A quantum dot of 24 unit cubes in three layers

Layer 1:
A · · ·
B C D ·
E F G ·
H I J ·

Layer 2:
· · · ·
K L · ·
M N O ·
P Q R S

Layer 3:
· · · ·
· T · ·
U V W ·
· · · X

Layers are stacked along z, with x to the right and y up the page. Bound the lowest eigenvalue λ of the continuum −∇² in the union of A to X, with ψ = 0 on its surface. Which shared faces matter most to the lower bound?

Bounds are rounded outwards (lower ones down, upper ones up). Gaps and losses come from the printed bounds.

Enlarging the dot lowers λ, so the enclosing 4×4×3 box gives λ ≥ π²(1/16 + 1/16 + 1/9) ≥ 2.330. The ball of the same volume 24, with a radius just under 1.7895, lies lower too (Faber–Krahn), so λ ≥ π²/1.7895² ≥ 3.082. Along a wall-to-wall chord of length ℓ, the kinetic energy is at least π²/ℓ² per unit probability. Summed over the axis-parallel chords through a point, 1/ℓ² is 1/16 + 1/9 + 1/9 = 41/144 in E; 1/9 + 1/9 + 1/9 = 1/3 in C, F, G, M and N; 1/16 + 1/9 + 1/4 = 61/144 in B, H, P and Q; 1/9 + 1/9 + 1/4 = 17/36 in I, J, L, O and V; 1/16 + 1/4 + 1/4 = 9/16 in R; 1/9 + 1/4 + 1/4 = 11/18 in K; and no less in A, D, S, T, U, W and X. So λ ≥ 41π²/144 ≥ 2.810.

A plane section, which costs at least its own lowest level (certified separately), can replace two of the chords. Each cube then pays for its section and for the chord normal to it.

normal | sections and their lower bounds | a cheapest cube | λ ≥
x | CFILNQTV 2.72; ABEHKMPU 3.21; DGJORW 4.47; SX 12.33 | Q: 2.72 + π²/16 | 3.33
y | EFGMNOUVW 2.19; HIJPQRSX 3.49; BCDKLT 4.47; A 19.73 | E: 2.19 + π²/16 | 2.80
z | ABCDEFGHIJ 2.17; KLMNOPQRS 2.69; TUVW 8.10; X 19.73 | C: 2.17 + π²/9 | 3.26

The inscribed 2×3×2 box BCEFHIKLMNPQ gives λ ≤ 11π²/18 ≤ 6.032. A better trial state mixes the normalized ground states of four boxes, each extended by zero: u₁ on BCEFHIKLMNPQ (2×3×2, level 6.032), u₂ on EFGHIJMNOPQR (3×2×2, level 6.032), u₃ on EFGMNOUVW (3×1×3, level 12.07) and u₄ on CFLNTV (1×2×3, level 13.44). Where they overlap, (∫uᵢuⱼ, ∫∇uᵢ·∇uⱼ) is (0.656, 3.06) for u₁u₂; (0.470, 1.55) for u₁u₃; (0.394, 1.84) for u₁u₄; (0.486, 2.27) for u₂u₃; (0.184, −0.0506) for u₂u₄; (0.429, 2.01) for u₃u₄. These are rounded to the safe side, and ψ = 5u₁ + 5u₂ + u₃ + u₄ has ∫ψ² ≥ 100.998 and ∫|∇ψ|² ≤ 540.224, so λ ≤ 5.349.

Hersch's method gives each shared face its own number p, and adds p∫ψ² over that face to the energy on one side and −p∫ψ² on the other, which changes nothing in total. Each cube then separates into intervals with these Robin coefficients at their ends (∞ at walls), and λ is at least the lowest cube's level. The table gives each interval's two coefficients and its ground state, with rounded constants and coordinates measured within the cube, and adds up the exact levels, each rounded down.

cube | x ends: ground state | y | z | level ≥
A | (∞, ∞): sin(πx) | (−3.9, ∞): sinh(3.90(1−y)) | (∞, ∞): sin(πz) | 9.86 − 15.19 + 9.86 = 4.53
B | (∞, −0.2): sin(1.43x) | (−0.5, 3.9): sin(0.814(1−y) + 0.21) | (∞, −0.3): sin(1.35z) | 2.05 + 0.66 + 1.82 = 4.53
C | (0.2, 1.8): sin(1.17(1−x) + 0.57) | (−0.8, ∞): sin(0.759(1−y)) | (∞, 0): sin(πz/2) | 1.35 + 0.57 + 2.46 = 4.38
D | (−1.8, ∞): sinh(1.68(1−x)) | (−1.7, ∞): sinh(1.55(1−y)) | (∞, ∞): sin(πz) | −2.82 − 2.42 + 9.86 = 4.62
E | (∞, −0.4): sin(1.26x) | (0.5, 0.5): cos(0.960y − 0.48) | (∞, −0.2): sin(1.43z) | 1.59 + 0.92 + 2.05 = 4.56
F | (0.4, 0.8): cos(1.03x − 0.37) | (0.4, 0.8): cos(1.03y − 0.37) | (∞, −0.1): sin(1.50z) | 1.06 + 1.06 + 2.26 = 4.38
G | (−0.8, ∞): sin(0.759(1−x)) | (0.3, 1.7): cos(1.20y − 0.24) | (∞, 0): sin(πz/2) | 0.57 + 1.44 + 2.46 = 4.47
H | (∞, −0.5): sin(1.17x) | (∞, −0.5): sin(1.17y) | (∞, −0.3): sin(1.35z) | 1.35 + 1.35 + 1.82 = 4.52
I | (0.5, 0.5): cos(0.960x − 0.48) | (∞, −0.4): sin(1.26y) | (∞, −0.3): sin(1.35z) | 0.92 + 1.59 + 1.82 = 4.33
J | (−0.5, ∞): sin(1.17(1−x)) | (∞, −0.3): sin(1.35y) | (∞, −0.5): sin(1.17z) | 1.35 + 1.82 + 1.35 = 4.52
K | (∞, −0.7): sin(0.921x) | (−0.8, ∞): sin(0.759(1−y)) | (0.3, ∞): sin(1.74(1−z)) | 0.84 + 0.57 + 3.03 = 4.44
L | (0.7, ∞): sin(1.92(1−x)) | (−1.1, ∞): sinh(0.553(1−y)) | (0, 1.6): cos(1.01z) | 3.68 − 0.31 + 1.01 = 4.38
M | (∞, −0.5): sin(1.17x) | (0.9, 0.8): cos(1.22y − 0.64) | (0.2, 2.3): sin(1.24(1−z) + 0.49) | 1.35 + 1.48 + 1.53 = 4.36
N | (0.5, 1.2): cos(1.19x − 0.40) | (0.9, 1.1): cos(1.30y − 0.60) | (0.1, 1.8): sin(1.11(1−z) + 0.55) | 1.41 + 1.70 + 1.22 = 4.33
O | (−1.2, ∞): sinh(0.790(1−x)) | (0.8, ∞): sin(1.96(1−y)) | (0, 2): cos(1.08z) | −0.63 + 3.83 + 1.15 = 4.35
P | (∞, −0.6): sin(1.05x) | (∞, −0.9): sin(0.542y) | (0.3, ∞): sin(1.74(1−z)) | 1.10 + 0.29 + 3.03 = 4.42
Q | (0.6, 0.6): cos(1.04x − 0.52) | (∞, −0.9): sin(0.542y) | (0.3, ∞): sin(1.74(1−z)) | 1.08 + 0.29 + 3.03 = 4.40
R | (−0.6, 3.4): sin(0.623(1−x) + 0.18) | (∞, −0.8): sin(0.759y) | (0.5, ∞): sin(1.84(1−z)) | 0.38 + 0.57 + 3.37 = 4.32
S | (−3.4, ∞): sinh(3.39(1−x)) | (∞, ∞): sin(πy) | (∞, 3.9): sin(2.56z) | −11.51 + 9.86 + 6.55 = 4.90
T | (∞, ∞): sin(πx) | (−1.9, ∞): sinh(1.80(1−y)) | (−1.6, ∞): sinh(1.43(1−z)) | 9.86 − 3.24 − 2.04 = 4.58
U | (∞, −1): x | (∞, ∞): sin(πy) | (−2.3, ∞): sinh(2.25(1−z)) | 9.86 − 5.06 = 4.80
V | (1, 1.5): cos(1.42x − 0.61) | (∞, 1.9): sin(2.27y) | (−1.8, ∞): sinh(1.68(1−z)) | 2.02 + 5.14 − 2.82 = 4.34
W | (−1.5, ∞): sinh(1.29(1−x)) | (∞, ∞): sin(πy) | (−2, ∞): sinh(1.92(1−z)) | −1.66 + 9.86 − 3.67 = 4.53
X | (∞, ∞): sin(πx) | (∞, ∞): sin(πy) | (−3.9, ∞): sinh(3.90(1−z)) | 9.86 + 9.86 − 15.19 = 4.53

Hence λ ≥ 4.32, set by R, which beats the planes' 3.33. Subdividing tightens this. Each row below uses the optimal p on its grid for the lower bound, and Rayleigh–Ritz with piecewise triquadratic functions for the upper one. Graded parts grow as 1:3:5 from both ends.

parts per side | numbers p | functions | lower | upper | gap/upper | time
1 | 40 | 87 | 4.40 | 4.79 | 8.1% | 8 ms
2 equal | 448 | 1071 | 4.51 | 4.73 | 4.7% | 50 ms
4 equal | 4096 | 10335 | 4.60 | 4.71 | 2.3% | 1.0 s
4 graded | 4096 | 10335 | 4.628 | 4.700 | 1.5% | 1.0 s
6 graded | 14400 | 37007 | 4.658 | 4.696 | 0.81% | 22 s

The undivided cubes give 4.407 with optimal p. Here one face at a time is held at p = 0, a plain Neumann cut, and the others are re-optimized.

face | size of its best p | λ ≥ | loss
N–V | 1.81 | 4.131 | 0.276
L–N | 1.11 | 4.214 | 0.193
N–O | 1.14 | 4.223 | 0.184
N–Q | 0.86 | 4.263 | 0.144
M–U | 2.35 | 4.272 | 0.135
F–G | 0.88 | 4.336 | 0.071
M–N | 0.52 | 4.339 | 0.068
C–F | 0.81 | 4.343 | 0.064
T–V | 1.92 | 4.345 | 0.062
M–P | 0.93 | 4.354 | 0.053
O–W | 1.98 | 4.360 | 0.047
L–T | 1.63 | 4.365 | 0.042
K–M | 0.78 | 4.366 | 0.041
K–L | 0.75 | 4.370 | 0.037

No other face costs more than the last row. The largest p, 3.92 at A–B (tied with one other), isn't the most needed: its two cubes hold 2.1% of the best trial state, and those of N–V hold 24%.